Lowest level of a pentomino with repulsive, free and hard walls

· · A
B C D
E · ·

In the union of these 5 unit squares, a particle has the energy ∫|∇ψ|² + ∮αψ², so that ∂ψ/∂n + αψ = 0 on the boundary. Here α = ∞ (hard, ψ = 0) along the right of AD; α = 0 (free, or Neumann) along the top of BC and the left of A; and α = 2 on every other wall. Bound the lowest eigenvalue λ, in the continuum. How does λ respond to a change of one wall?

Bounds are rounded outwards (lower ones down, upper ones up). Gaps come from the printed bounds.

Along a straight run of squares, the energy per unit probability is at least the lowest level of an interval with the same length and end coefficients.

direction | runs | length | α at the ends | level ≥
along x | A | 1 | 0, ∞ | 2.467
along x | BCD | 3 | 2, ∞ | 0.819
along x | E | 1 | 2, 2 | 2.960
along y | AD | 2 | 2, 2 | 1.159
along y | BE | 2 | 0, 2 | 0.399
along y | C | 1 | 0, 2 | 1.159

No square's two runs are cheaper than B's, so slicing gives λ ≥ 1.218.

From above, try a piecewise bilinear ψ with these corner values:

 ·  ·  3  0
 8 19 11  0
 6  9  6  0
 2  1  ·  ·

Summed over A to E, ∫|∇ψ|² = (454 + 574 + 544 + 496 + 238)/6 = 1153/3 and ∫ψ² = (652 + 4240 + 4822 + 892 + 844)/36 = 5725/18. The integral of ψ² is 514/3 where α = 2. So λ ≤ 13086/5725 ≤ 2.286.

Hersch's method gives each shared edge its own number p, and adds p∫ψ² over that edge to the energy on one side and −p∫ψ² on the other, which changes nothing in total. Each square then separates into intervals with these Robin coefficients at their ends (α at walls), and λ is at least the lowest square's level. The table gives each interval's two coefficients and its ground state, with rounded constants and coordinates measured within the square, and adds up the exact levels, each rounded down.

square | x ends: ground state | y ends: ground state | level ≥
A | (0, ∞): cos(πx/2) | (−0.9, 2): sinh(0.719(1−y) + 0.38) | 2.467 − 0.517 = 1.950
B | (2, 0): cos(1.08(1−x)) | (1.1, 0): cos(0.890(1−y)) | 1.159 + 0.792 = 1.951
C | (0, 1.08): cos(0.885x) | (2, 0): cos(1.08(1−y)) | 0.782 + 1.159 = 1.941
D | (−1.08, ∞): sinh(0.494(1−x)) | (2, 0.9): cos(1.48y − 0.93) | −0.244 + 2.190 = 1.946
E | (2, 2): cos(1.72x − 0.86) | (2, −1.1): sinh(1.01y + 0.55) | 2.960 − 1.015 = 1.945

Hence λ ≥ 1.941, set by C. Subdividing tightens this. Each row below uses the optimal p on its grid for the lower bound, and Rayleigh–Ritz with piecewise biquadratic functions for the upper one. Graded parts grow as 1:3:5:… from both ends.

parts per side | numbers p | functions | lower | upper | gap/upper | time
1 | 4 | 28 | 1.946 | 1.985 | 2.0% | 7 ms
2 equal | 28 | 96 | 1.960 | 1.979 | 0.96% | 10 ms
4 graded | 136 | 352 | 1.9708 | 1.9755 | 0.24% | 20 ms
8 graded | 592 | 1344 | 1.9738 | 1.9751 | 0.066% | 0.1 s
16 graded | 2464 | 5248 | 1.97465 | 1.97498 | 0.017% | 0.2 s

With a single wall changed, the same two methods give these enclosures of λ, for seven of the eight walls.

wall | α | lower | upper
right of AD | ∞ → 0 | 1.276 | 1.277
top of BC | 0 → ∞ | 4.341 | 4.352
left of A | 0 → ∞ | 2.140 | 2.160
bottom of CD | 2 → 0 | 1.289 | 1.292
right of E | 2 → 0 | 1.767 | 1.769
top of A | 2 → 0 | 1.934 | 1.935
left of BE | 2 → 0 | 1.099 | 1.100